The best shape of cluster for the attractive Hubbard model on the honeycomb lattice with second-neighbour bonds at n = 1

Spin-½ electrons move on an infinite two-dimensional lattice with sites A and B in each cell. Each cell's bonds, with the far end's cell offset in brackets, are of two types:
  α (first neighbours): A–B, B–A(1,0), B–A(0,1), with t = 1
  β (second neighbours): A–A(1,0), B–B(1,0), A–A(0,1), B–B(0,1), A–A(1,−1), B–B(1,−1), with t = 0.25
Each site has nine bonds.

  H = −Σ_bonds t T_ij + Σ_sites U d_i,

with T_ij = Σ_σ (c†_iσ c_jσ + h.c.), n_i = n_i↑ + n_i↓ and d_i = n_i↑ n_i↓. Here U = −6. There is n = 1 electron per site, and e is the ground-state energy per site.

Which of these clusters of six sites gives the highest lower bound on e? Sites are named by position, so B10 is site B of cell (1,0).
  (a) A02 B02 A11 A21 A22 A30
  (b) A01 B01 B02 A10 B10 B12
  (c) A02 B02 B11 B12 B21 B30
  (d) A02 B02 A12 A20 B20 A21
  (e) A01 B01 B10 A11 A12 A20
  (f) A02 B02 A11 A12 A20 A21
  (g) A00 B00 A01 B01 A10 B10
  (h) A01 B01 A02 B10 A11 B11
  (i) B00 A01 B01 A10 B10 A11

Bounds are rounded outwards (lower ones down, upper ones up), and a tiny safety margin can shift even round values. Gaps come from the printed numbers.

Averaging a ground state over the lattice's symmetries keeps its energy and gives equivalent terms equal means. All sites are equivalent. So if a cluster operator h has the same total coefficient, for each type of term, as one cell of H − μ Σ n_i, then 2e − 2μ = ⟨h⟩, which is at least the lowest level λ of h over all sectors of particle number and Sᶻ. Each bound has its own best μ, and a cluster's means refer to a mixture of the lowest states of h with the right density. A cell has three α bonds and six β bonds, so with the sites numbered as listed, equal weights are:
cluster | bonds | shape | weight of a bond (α, β) | of a site
(a) | α 12, β 13 34 45 46 | tree | 3, 3/2 | 1/3
(b) | α 12 45, β 14 23 25 36 | 4-ring, two dangling sites | 3/2, 3/2 | 1/3
(c) | α 12, β 23 24 34 35 45 56 | two triangles, two dangling sites | 3, 1 | 1/3
(d) | α 12 23 45 56, β 13 36 46 | two triangles | 3/4, 2 | 1/3
(e) | α 12 24 34 36, β 14 23 45 46 | three triangles, one dangling site | 3/4, 3/2 | 1/3
(f) | α 12 24, β 13 14 34 35 36 46 56 | four triangles | 3/2, 6/7 | 1/3
(g) | α 12 23 25 34 56, β 13 15 24 26 35 46 | seven triangles | 3/5, 1 | 1/3
(h) | α 12 23 25 45 56, β 13 15 24 26 35 46 | eight triangles | 3/5, 1 | 1/3
(i) | α 12 14 23 36 45 56, β 13 15 24 26 35 46 | eight triangles | 1/2, 1 | 1/3

Upper bounds come from trial states. Uncorrelated sites, filled at random so as to minimize just the on-site terms, have energy −3. A BCS state (on-site pair amplitudes up to 0.42) gives e ≤ −3.5089. Separate strips holding 13/18 of the bonds, in matrix-product states of bond dimension 120, give e ≤ −3.5035. A gap is the distance from a lower bound to −3.5089, relative to the energy −3 + 3.5089 = 0.5089 gained over the uncorrelated sites.

Each bound is at its best μ. N lists the particle numbers in one optimal mixture, with uncertified probabilities.
cluster | equal weights | optimized weights | gap | N | seconds
(a) | −5.8065 | −5.1510 | 323% | 2 (0.04), 3 (0.05), 4 (0.37), 7 (0.17), 8 (0.15), 9 (0.20), 10 (0.01), others (0.01) | 0.6
(b) | −5.3167 | −4.8746 | 268% | 4 (0.117), 5 (0.497), 6 (0.007), 7 (0.026), 8 (0.353) | 0.5
(c) | −5.7293 | −5.0013 | 293% | 3 (0.011), 4 (0.169), 5 (0.324), 6 (0.140), 7 (0.184), 9 (0.167), others (0.005) | 0.6
(d) | −4.4259 | −4.3357 | 162% | 6 | 0.3
(e) | −4.4383 | −4.0266 | 102% | 5 (0.08), 6 (0.84), 7 (0.08) | 0.4
(f) | −4.7696 | −4.2536 | 146% | 5 (0.013), 6 (0.974), 7 (0.013) | 1
(g) | −4.1141 | −3.8298 | 63% | 6 | 0.8
(h) | −4.0204 | −3.7853 | 54% | 6 | 0.5
(i) | −3.9448 | −3.9448 | 86% | 6 | 0.2

Cluster (h) is best after optimization, while with equal weights (i) is best. More bonds do not settle it: (i) has 12, against 11 in (h). Reweighting helps (c) most, by 0.7280.

The weights of (a), at μ = −3, round to
  h = −3 T_12 − 1.5 T_13 − 8.84 d_1 − 3.3 d_2 + 0.14 d_3 + 4.42 n_1 + 1.65 n_2 − 0.07 n_3.
With 0, 1, 2, … electrons the lowest levels are about 0.00, −1.09, −4.302, −4.302, −4.302, −4.302, −4.302, −4.302, −4.302, −4.302, −4.302, −1.09, 0.00. The proved minimum gives e ≥ [−4.3024 − 3 × 2]/2 = −5.1512. A separate certificate, not shown, has less rounded coefficients, and its own minimum over all particle numbers gives −5.1510.

The weights of (g), at μ = −2.36, round to
  h = −0.88 T_12 − 1.86(T_23 + T_25)/2 − 0.26(T_34 + T_56)/2 − 0.59(T_13 + T_15)/2 − 0.5(T_24 + T_26)/2 − 0.4 T_35 − 0.01 T_46 − 0.88 d_1 − 8.46 d_2 − 2.82(d_3 + d_5)/2 + 0.16(d_4 + d_6)/2 + 0.27 n_1 + 3.67 n_2 + 0.86(n_3 + n_5)/2 − 0.08(n_4 + n_6)/2.
The levels are about 0.00, −0.90, −2.82, −2.88, −2.930, −2.941, −2.947, −2.937, −2.930, −2.87, −2.80, −2.64, −2.56. The proved minimum gives e ≥ [−2.9466 − 2.36 × 2]/2 = −3.8333. A separate certificate with less rounded coefficients gives −3.8298.

For (h), at μ = −2.45, h is the sum over rows of the coefficient times the average of the operators.
operators | equal share | mean at equal shares (uncertified) | optimized coefficient, rounded
T_ij on α bonds, total −3:
  T_12, T_23, T_45, T_56 | 4/5 | 0.98 | −2.02
  T_25 | 1/5 | 0.75 | −0.98
T_ij on β bonds, total −1.5:
  T_13, T_46 | 1/3 | 0.27 | −0.15
  T_15, T_24, T_26, T_35 | 2/3 | 0.22 | −1.35
d_i, total −12:
  d_1, d_3, d_4, d_6 | 2/3 | 0.51 | −0.93
  d_2, d_5 | 1/3 | 0.20 | −11.07
n_i, total 4.9:
  n_1, n_3, n_4, n_6 | 2/3 | 1.16 | 0.21
  n_2, n_5 | 1/3 | 0.68 | 4.69
The levels are about 0.00, −0.71, −2.40, −2.47, −2.655, −2.58, −2.671, −2.59, −2.659, −2.53, −2.59, −2.28, −2.20. The proved minimum gives e ≥ [−2.6707 − 2.45 × 2]/2 ≥ −3.7854. A separate certificate with less rounded coefficients gives −3.7853. Equal weights let ⟨n_1⟩ exceed ⟨n_2⟩ by 0.48, and the optimum brings both to about 1.00.

The gap 0.2764 of (h) splits among the terms of H by the difference of their uncertified means:
term | coefficient per site | mean in the bound | in the best trial state | part of the gap
T_ij on α bonds | −1.5 | 0.7468 | 0.5765 | 0.255
T_ij on β bonds | −0.75 | 0.2681 | 0.0934 | 0.131
d_i | −6 | 0.4107 | 0.4290 | −0.110

Two shapes can share H, each adding its own λ. Pairing (h) with (a), (b), (c), (d), (e), (f), (g) or (i) gains nothing at this precision.

Result: −3.7853 ≤ e ≤ −3.5089, a gap of 54%. The lower bound comes from the separate certificate for cluster (h).

With U set to zero, the optimized bounds become (a) −3.3542, (b) −3.0001, (c) −3.1794, (d) −2.2419, (e) −2.0237, (f) −2.2098, (g) −1.7321, (h) −1.7321 and (i) −2.0001, so now (g) and (h) tie for best.